Four-photon Rabi model with a Kerr term: which of two sectors lies lower

A doublet (σz = ±1, σ₊ = σ₋† = |↑⟩⟨↓|) couples to an untruncated oscillator a. In units of a's quantum,
H = a†a + 1.5σz + 0.2a†²a² + 0.08(a⁴ + a†⁴)(σ₊ + σ₋).
E₁ is the lowest energy among the states that H connects to |0,↓⟩ (no quanta), and E₂ the same for |1,↓⟩. Enclose E₂ − E₁.

Bounds are rounded outwards (lower ones down, upper ones up), and pivots are rounded down. Gaps come from the printed numbers.

First sector. a⁴σ₊ annihilates |0,↓⟩, and a†⁴σ₊ and a†⁴σ₋ alternately generate |0,↓⟩, |4,↑⟩, |8,↓⟩, |12,↑⟩, |16,↓⟩, …. In this chain d(n) = ⟨n|H|n⟩ and β(n) = ⟨n−1|H|n⟩², counting sites from 0.
|8j,↓⟩: d(2j) = 8j − 1.5 + 0.2(8j)(8j−1) = 12.8j² + 6.4j − 1.5, β(2j) = 0.0064(8j)(8j−1)(8j−2)(8j−3).
|8j+4,↑⟩: d(2j+1) = (8j+4) + 1.5 + 0.2(8j+4)(8j+3) = 12.8j² + 19.2j + 7.9, β(2j+1) = 0.0064(8j+4)(8j+3)(8j+2)(8j+1).
Thus d = −1.5, 7.9, 17.7, 39.9, 62.5, 97.5, 132.9, 180.7, … and β = 0, 0.1536, 10.752, 76.032, 279.552, 744.192, 1632.1536, 3144.96, ….

Second sector. a⁴σ₊ annihilates |1,↓⟩, and a†⁴σ₊ and a†⁴σ₋ alternately generate |1,↓⟩, |5,↑⟩, |9,↓⟩, |13,↑⟩, |17,↓⟩, ….
|8j+1,↓⟩: d(2j) = (8j+1) − 1.5 + 0.2(8j+1)(8j) = 12.8j² + 9.6j − 0.5, β(2j) = 0.0064(8j+1)(8j)(8j−1)(8j−2).
|8j+5,↑⟩: d(2j+1) = (8j+5) + 1.5 + 0.2(8j+5)(8j+4) = 12.8j² + 22.4j + 10.5, β(2j+1) = 0.0064(8j+5)(8j+4)(8j+3)(8j+2).
Thus d = −0.5, 10.5, 21.9, 45.7, 69.9, 106.5, 143.5, 192.9, … and β = 0, 0.768, 19.3536, 109.824, 365.568, 919.296, 1943.04, 3648.1536, ….

In the first sector, ψ = (50, −2) has Σψ² = 2504 and Σdψ² = −3750 + 31.6 = −3718.4, and the links subtract 2(100√0.1536) ≥ 78.3, so ⟨H⟩ ≤ (−3718.4 − 78.3)/2504 ≤ −1.516. For any weight q > 0, a link can lower the energy by at most qψ(n)² + (β/q)ψ(n−1)², by a completed square. So H ≥ diag R, with R(n) = d(n) − q(n) − β(n+1)/q(n+1) and q(0) = 0. In the second sector, q(2j) = 0.16(8j+1)(8j) and q(2j+1) = 0.16(8j+5)(8j+4) give
R(2j) = 12.8j² + 9.6j − 0.5 − 0.16(8j+1)(8j) − 0.04(8j+3)(8j+2) = 6.72j − 0.74,
R(2j+1) = 12.8j² + 22.4j + 10.5 − 0.16(8j+5)(8j+4) − 0.04(8j+7)(8j+6) = 6.72j + 5.62.
Beyond site 3, R(n) ≥ R(4) = 12.7 ≥ x = −0.578, so there the pivots of H − x, eliminated inwards by p(n) = d(n) − x − β(n+1)/p(n+1), are at least q(n). From q(4) = 43.52, rounding down:
p(3): 46.278 − 365.568/43.52 → 37.878
p(2): 22.478 − 109.824/37.878 → 19.578
p(1): 11.078 − 19.3536/19.578 → 10.089
p(0): 0.078 − 0.768/10.089 → 0.001
All are positive, so E₂ ≥ −0.578 > −1.516 ≥ E₁.

Conversely, for E₂, ψ = (50, −4, 1) has Σψ² = 2517 and Σdψ² = −1250 + 168 + 21.9 = −1060.1, and the links subtract 2(200√0.768 + 4√19.3536) ≥ 385.7, so ⟨H⟩ ≤ (−1060.1 − 385.7)/2517 ≤ −0.574. For E₁, q(2j) = 0.16(8j)(8j−1) and q(2j+1) = 0.16(8j+4)(8j+3) give
R(2j) = 12.8j² + 6.4j − 1.5 − 0.16(8j)(8j−1) − 0.04(8j+2)(8j+1) = 6.72j − 1.58,
R(2j+1) = 12.8j² + 19.2j + 7.9 − 0.16(8j+4)(8j+3) − 0.04(8j+6)(8j+5) = 6.72j + 4.78.
Beyond site 3, R(n) ≥ R(4) = 11.86 ≥ x = −1.519, and from q(4) = 38.4:
p(3): 41.419 − 279.552/38.4 → 34.139
p(2): 19.219 − 76.032/34.139 → 16.991
p(1): 9.419 − 10.752/16.991 → 8.786
p(0): 0.019 − 0.1536/8.786 → 0.001
Hence 0.938 ≤ E₂ − E₁ ≤ −0.574 + 1.519 = 0.945.

With more digits, and the two gaps' sum relative to the splitting of about 0.941:
last site kept | E₁ | E₂ | both gaps/splitting | decided | time
1 | [−1.5187, −1.5163] | [−0.582, −0.569] | 0.016 | yes | 9 ms
2 | [−1.51760, −1.51734] | [−0.5768, −0.5751] | 0.0021 | yes | 10 ms
3 | [−1.517486, −1.517456] | [−0.57614, −0.57594] | 2.4e-4 | yes | 10 ms
4 | [−1.5174765, −1.5174722] | [−0.576081, −0.576048] | 4.0e-5 | yes | 10 ms
So 0.941391 ≤ E₂ − E₁ ≤ 0.941429 from the last row, against 1 without the coupling. The last row's upper states have ⟨a†a⟩ ≈ 0.00857 and ⟨σz⟩ ≈ −0.996, against ⟨a†a⟩ ≈ 1.03 and ⟨σz⟩ ≈ −0.985 (uncertified).

With the couplings scaled by λ:
λ | E₂ − E₁
0.25 | [0.996, 0.997]
0.5 | [0.986, 0.987]
0.75 | [0.968, 0.969]
1 | [0.941, 0.942]
1.25 | [0.901, 0.902]